Is there a gap in a qubit chain with the moves 001 ↔ 010 and 011 ↔ 101?

Each site of an infinite chain has the states |0⟩, |1⟩, and H = Σhᵢ, where hᵢ acts on 3 consecutive sites as P₁ + P₂ + P₃, with orthogonal projectors on
P₁: |001⟩ − |010⟩
P₂: 3|011⟩ − |101⟩
P₃: the span of |100⟩, |110⟩, |111⟩
Bound Δ, the infimum of the positive spectrum over all finite defects and domain walls between zero-energy states.

All bounds are rounded outwards (lower ones down, upper ones up). The percentage width comes from the printed bounds, as does the percentage after “at least”, which is rounded down.

The moves conserve the count N(1). Up to period 3, the repeating pattern on which no term acts is 0.

Upper bounds. H maps a finite defect in such patterns only to other shapes and positions of it, and any positive level among these is at least Δ (z is the Bloch phase per step, tried at ±1). A search of hundreds of defects for low levels gave this example:
- …000 1 000… only hops, in steps of 1. On it 2H = 4 − z − z⁻¹. At z = 1 this is 1.

On 4 sites, h₁+h₂ splits the strings on which it acts into connected classes:
0001 0010 0100: [[1,−1,0], [−1,2,−1], [0,−1,3]]/2, characteristic polynomial (x − 1)(4x² − 8x + 1), eigenvalues (2 − √3)/2, 1, (2 + √3)/2
0011 0101: [[7,−4], [−4,3]]/5, characteristic polynomial 5x² − 10x + 1, eigenvalues (5 − 2√5)/5, (5 + 2√5)/5
0110 1001 1010: [[19,0,−3], [0,15,−5], [−3,−5,6]]/10, characteristic polynomial (x − 2)(20x² − 40x + 11), eigenvalues (10 − 3√5)/10, (10 + 3√5)/10, 2
0111 1011 1101: [[19,−3,0], [−3,10,−3], [0,−3,11]]/10, eigenvalues 7/10, 13/10, 2
1000: 1
1100 (and 2 more with this spectrum): 2

On 5 sites, h₁+h₂+h₃ has these lowest classes:
00001 00010 00100 01000: [[1,−1,0,0], [−1,2,−1,0], [0,−1,4,−1], [0,0,−1,3]]/2, characteristic polynomial (x − 1)(2x³ − 8x² + 8x − 1), eigenvalues 0.145, 1, 1.40, 2.45
00011 00101 00110 01001 01010: [[14,−8,0,0,0], [−8,11,0,−5,0], [0,0,24,0,−8], [0,−5,0,20,−5], [0,0,−8,−5,11]]/10, characteristic polynomial 100x⁵ − 800x⁴ + 2315x³ − 2900x² + 1465x − 236, eigenvalues 0.305, 0.621, 1.82, 2.39, …
00111 01011 01101 10011 10101: [[24,−8,0,0,0], [−8,15,−3,0,0], [0,−3,20,0,−3], [0,0,0,24,−8], [0,0,−3,−8,7]]/10, eigenvalues 0.333, 0.973, 2.06, 2.73, …
01100 10001 10010 10100: [[29,0,0,−3], [0,15,−5,0], [0,−5,20,−5], [−3,0,−5,16]]/10, characteristic polynomial 40x⁴ − 320x³ + 912x² − 1088x + 457, eigenvalues 1.02, 1.52, 2.48, 2.98
01110 10110 11001 11010: [[29,−3,0,0], [−3,20,0,−3], [0,0,25,−5], [0,−3,−5,16]]/10, characteristic polynomial (x − 2)(x − 3)(50x² − 200x + 173), eigenvalues (20 − 3√6)/10, 2, (20 + 3√6)/10, 3
10000: 1

A short certificate, checked exactly, is M = 0.45{h₁,h₂} + 0.45{h₂,h₃} + 0.1{h₃,h₄} + 0.4{h₁,h₃} + 0.6{h₂,h₄} + {h₁,h₄} + ΣᵢΣ_P aᵢ(P) Pᵢ ≥ 0, where h = ΣP:
projector | a₁, a₂, a₃, a₄ | 1 − Σa
P₁ | −0.1, −0.05, 0.4, 0.05 | 0.7
P₂ | −1.2, −1.2, 1.4, 1.3 | 0.7
P₃ | 0.01, 0.1, 0.35, −0.16 | 0.7
The anticommutators have total weight 1 at each distance up to 3, as in H², and farther terms commute and have products ≥ 0. So the translates of M add up to at most H² − 0.7H, and Δ ≥ 0.7.

Lower bounds. Let εₘ be the least nonzero level of m consecutive terms with open ends. Terms more than 2 apart commute, so their products are ≥ 0, and ‖h‖ ≤ 1. Squaring the block and adding its translates, as Knabe did, then gives Δ ≥ (mεₘ − 2²)/(m − 2), which no length below makes positive. More flexibly, a semidefinite program makes Σᵢⱼhᵢhⱼ/(m − |i − j|) − γΣhᵢ/m + Y⊗1 − 1⊗Y ≥ 0 on the block, where Y acts on the excited states of m − 1 terms, within each class of strings that they connect. Over all translates Y cancels and only distant products are missing, so H² ≥ γH and Δ ≥ γ.
m | largest matrix | εₘ ≥ | in the class of | unknowns in Y | γ | seconds
3 | 5 | 0.1453 | 00001 | 25 | 0.637 | 0.05
4 | 9 | 0.1463 | 000001 | 75 | 0.999999 | 0.07
5 | 14 | 0.1464 | 0000001 | – | not run | 0.02
6 | 28 | 0.1464 | 00000001 | – | not run | 0.03
7 | 48 | 0.1464 | 000000001 | – | not run | 0.04
8 | 90 | 0.1464 | 0000000001 | – | not run | 0.08
9 | 165 | 0.1464 | 00000000001 | – | not run | 0.2

What mattered at m = 4. Each version of that inequality is limited by a worst block state (uncertified), whose products at distance 0, 1, … add up to about the best γ, in units of its energy. With Y = 0 it has <1, 4, 59, 37% of its energy on successive terms, whereas Y forces equal shares.
version | % of its energy in the leading parts of h | products by distance | γ
Y = 0 | P₁: 83, P₃: 17 | 1.000, −1.266, 0.210, ≈0 | none
no products beyond distance 2 | P₃: 51, P₁: 49, the rest: <1 | 1.000, −0.295, −0.063 | 0.642
full | P₃: 100 | 1.000, ≈0, ≈0, ≈0 | 0.999999

So 0.999999 ≤ Δ ≤ 1, a width of under 0.001% of the upper bound. The level ε₉ ≤ 0.1465, with ≈0, ≈0, ≈0, ≈0, ≈0, <1, 5, 57, 38% of its energy on successive terms, lies at least 85% below Δ: the ends put it inside the bulk gap.